Closed-form bounds for a C₂₀H₁₄ hydrocarbon with four hexagons in the Hubbard model

The molecule is C₂₀H₁₄, with the SMILES C=CC1=CC2=C3C(=C1)C=CC=C3C=C1C=CC(=C)C=C12. Its 20 carbons, numbered in that order, have one π orbital each, and the 23 bonds are 1–2–…–8, 9–10–…–18, 19–20, 3–8, 5–20, 6–12, 7–9, 14–20 and 17–19. The Hamiltonian is H = −t Σ hᵢⱼ + U Σ nᵢ↑nᵢ↓, where hᵢⱼ = Σσ (c†ᵢσ cⱼσ + h.c.) hops along a bond. Here t = 1 and U = 8, so energies are in units of t.

We bracket E₀, the lowest energy of this finite lattice model with 20 π electrons, from the bond graph and its spectrum. Working figures are rounded, while bounds come from interval arithmetic.

Bounds are rounded outwards (lower ones down, upper ones up), and working figures to the nearest. Gaps and percentages come from the printed bounds, and a percentage after “at least” is rounded down.

The graph is bipartite, with the 10 atoms 1, 3, 5, 7, 10, 12, 14, 16, 18 and 19 on one sublattice and 10 on the other, so by Lieb's theorem the ground state has spin 0. Its adjacency matrix A has no zero eigenvalues, and the eigenvalues are ±x, where y = x² solves y¹⁰ − 23y⁹ + 219y⁸ − … + 9 = 0. So x = 2.54253, 2.14387, 1.90126, 1.62376, 1.42829, 1.19729, 1.06233, 0.79911, 0.64082 and 0.19164. Dropping the repulsion gives E₀ ≥ −2Σx ≥ −27.062.

At half filling the repulsion equals 4Σ(nᵢ − 1)². Give each atom all of its repulsion and half of each hop. Its d neighbours act as one orbital with hopping √d/2, so that star's lowest energy is 2 − √(4 + d). With two of degree 1, 10 of degree 2 and eight of degree 3, E₀ ≥ −2×0.2361 − 10×0.4495 − 8×0.6458 = −10.1336.

Langer and Mattis's bound splits H − 40 by spin, into two copies of Tσ + 2Σsᵢ(nᵢσ − ½), where Tσ is one spin's hopping and sᵢ = 2nᵢ,−σ − 1 = ±1 is conserved. With s the diagonal matrix of those signs, each is at least −½tr√(A² + 4 − 2(As + sA)). Changing sign on one sublattice reverses only the last term, so by concavity it can be dropped:
E₀ ≥ 40 − tr√(A² + 4) ≈ 40 − 2(3.2349 + 2.9319 + 2.7595 + 2.5762 + 2.4576 + 2.3310 + 2.2646 + 2.1537 + 2.1002 + 2.0092) = −9.6376, and the certified bound is E₀ ≥ −9.638.

Counting closed walks avoids the eigenvalues. From tr A² = 46, Jensen's inequality gives E₀ ≥ 40 − 20√(23/10 + 4) ≥ −10.200. The graph has 23 bonds, 34 two-bond paths, 49 three-bond paths, eight three-armed stars and four 6-cycles, so tr A⁴ = 2×23 + 4×34 = 182 and tr A⁶ = 2×23 + 12×34 + 6×49 + 12×8 + 12×4 = 892. The Gauss rule with these moments of y = x² has nodes at the roots of 127y² − 789y + 659, 0.9944 and 5.2182, with weights 13.8179 and 6.1821. It can only overestimate √(y + 4), whose fourth derivative is negative, so E₀ ≥ −9.651, which recovers 98% of the 0.562 that Jensen lost.

For upper bounds, let the two spins fill the negative levels of −A with opposite staggered potentials ±Δ. At Δ = 3.7, with ω = √(x² + Δ²), each eigenvalue ±x contributes −x²/ω to the hopping energy and Δ/ω to the total staggered moment.

x | eigenvalues | ω | x²/ω | Δ/ω
2.54253 | 2 | 4.48937 | 1.43995 | 0.82417
2.14387 | 2 | 4.27623 | 1.07482 | 0.86525
1.90126 | 2 | 4.15990 | 0.86896 | 0.88944
1.62376 | 2 | 4.04062 | 0.65252 | 0.91570
1.42829 | 2 | 3.96611 | 0.51436 | 0.93290
1.19729 | 2 | 3.88889 | 0.36862 | 0.95143
1.06233 | 2 | 3.84949 | 0.29317 | 0.96117
0.79911 | 2 | 3.78531 | 0.16870 | 0.97746
0.64082 | 2 | 3.75508 | 0.10936 | 0.98533
0.19164 | 2 | 3.70496 | 0.00991 | 0.99866

The hopping energy is −11.00074, and the moment per atom is m = 0.930151. Each atom's double occupancy is (1 − mᵢ²)/4, and uneven moments only lower the total, so this spin-density wave's repulsion is at most 40(1 − m²) ≈ 5.39276, and E₀ ≤ −5.607. A self-consistent unrestricted determinant reaches −5.621, with |n↑ − n↓| = 0.97 (1, 18), 0.94 (2, 4, 8, 9, 10, 11, 13, 15, 16, 19) and 0.91 (3, 5, 6, 7, 12, 14, 17, 20) on the atoms in brackets.

A product of singlets puts the six-electron ground state on the hexagons {3, 4, 5, 6, 7, 8} and {14, 15, 16, 17, 19, 20} (at most −2.0481 each) and the two-electron one on 1–2, 10–11 and 12–13 (4 − √20 = −0.4721 each), and leaves one electron on each of atoms 9 and 18. The other eight bonds average to zero, so E₀ ≤ −5.512.

With the unrestricted determinant, −9.638 ≤ E₀ ≤ −5.621, a gap of 71% of that state's binding energy from separate atoms. A matrix-product state of bond dimension 200 reaches −7.203, so at least 39% of that gap is on the upper side. Redoing the closed-form constructions at other U, with Δ retuned (to 0, the free determinant, for U ≤ 1), gives:

U | E₀ ≥ | ≤ spin-density wave | ≤ product of singlets | gap to the best of these
0.5 | −24.750 | −24.561 | −19.847 | 0.77%
1 | −22.757 | −22.061 | −17.886 | 3.2%
2 | −19.467 | −17.131 | −14.527 | 14%
4 | −14.803 | −10.494 | −9.822 | 41%
16 | −5.440 | −2.856 | −2.859 | 90%